Five impenetrable particles of unequal masses

Point particles of masses 2, 1, 1, 3 and 4 keep that order in a hard box of length 1. H = −Σ(1/mᵢ)∂ᵢ², and ψ vanishes at every contact, so this is a billiard in a 5-simplex. Bound its ground energy E, in units of π².

Bounds are rounded outwards (lower ones down, upper ones up). Percentages come from the printed bounds.

Equal masses m are free fermions with E = 55/m, and adding mass lowers E, so 55/4 ≤ E ≤ 55.

Let s₀, …, s₅ be the gaps. Their product φ is positive, and its local energy Hφ/φ, whose minimum is a lower bound (Barta), is 1/(s₀s₁) + 2/(s₁s₂) + 2/(s₂s₃) + 2/(3s₃s₄) + 1/(2s₄s₅). Apply AM–GM with the weights (7, 7, 8, 4, 6)/32. The resulting monomial is least at s = (7, 14, 15, 12, 10, 6)/64, so π²E ≥ 8×32³/(6⁶·7¹⁴·8⁸·10¹⁰·12¹⁶·14²¹·15¹⁵·24⁶)^(1/32), or E ≥ 18.55.

Dropping the kinetic energy of every (k + 1)-th particle turns it into a wall that may stand anywhere. A block between walls costs e/length², and by Hölder the blocks together cost at least (Σ∛e)³. Unequal blocks are triangles and tetrahedra, certified by finite elements. Their e and all cube roots are rounded down.

k | frozen particles | blocks' masses and e | cost
1 | 1, 3, 5 | (1) 1; (3) 1/3 | (1 + 0.693)³ ≥ 4.852
1 | 2, 4 | (2) 1/2; (1) 1; (4) 1/4 | (0.793 + 1 + 0.629)³ ≥ 14.20
2 | 1, 4 | (1, 1) 5; (4) 1/4 | (1.709 + 0.629)³ ≥ 12.78
2 | 2, 5 | (2) 1/2; (1, 3) 3.111 | (0.793 + 1.459)³ ≥ 11.42
2 | 3 | (2, 1) 3.643; (3, 4) 1.450 | (1.538 + 1.131)³ ≥ 19.01
3 | 1, 5 | (1, 1, 3) 10.12 | (2.163)³ ≥ 10.11
3 | 2 | (2) 1/2; (1, 3, 4) 6.752 | (0.793 + 1.890)³ ≥ 19.31
3 | 3 | (2, 1) 3.643; (3, 4) 1.450 | (1.538 + 1.131)³ ≥ 19.01
3 | 4 | (2, 1, 1) 11.25; (4) 1/4 | (2.240 + 0.629)³ ≥ 23.61

Each particle moves in k of its k + 1 rows, so E ≥ 4.852 + 14.20 ≥ 19.05, E ≥ (12.78 + 11.42 + 19.01)/2 ≥ 21.60 and E ≥ (10.11 + 19.31 + 19.01 + 23.61)/3 ≥ 24.01. From above, try Πsᵃ, with a power a for each gap.

gap | adjacent Σ1/m | a | Σ(1/m)/(2a − 1) | mean s
s₀ | 1/2 | 5/4 | 1/3 | 3.5/24 = 0.146
s₁ | 1/2 + 1 = 3/2 | 7/4 | 3/5 | 4.5/24 = 0.188
s₂ | 1 + 1 = 2 | 2 | 2/3 | 5/24 = 0.208
s₃ | 1 + 1/3 = 4/3 | 7/4 | 8/15 | 4.5/24 = 0.188
s₄ | 1/3 + 1/4 = 7/12 | 5/4 | 7/18 | 3.5/24 = 0.146
s₅ | 1/4 | 1 | 1/4 | 3/24 = 0.125

With Σ(2a + 1) = 24 and the fourth column's sum, Dirichlet's integral gives π²E ≤ 23×22×(499/180)/4. A polynomial factor improves on it:

degree | terms | E ≤ | excess over 24.01 | time
0 | 1 | 35.54 | 48% | 5 ms
1 | 6 | 35.09 | 46% | 5 ms
2 | 21 | 32.86 | 37% | 5 ms
3 | 56 | 32.02 | 33% | 9 ms

So 24.01 ≤ E ≤ 32.02, where the lower bound is that of k = 3. The last trial state has the mean gaps (0.137, 0.198, 0.219, 0.192, 0.144, 0.110).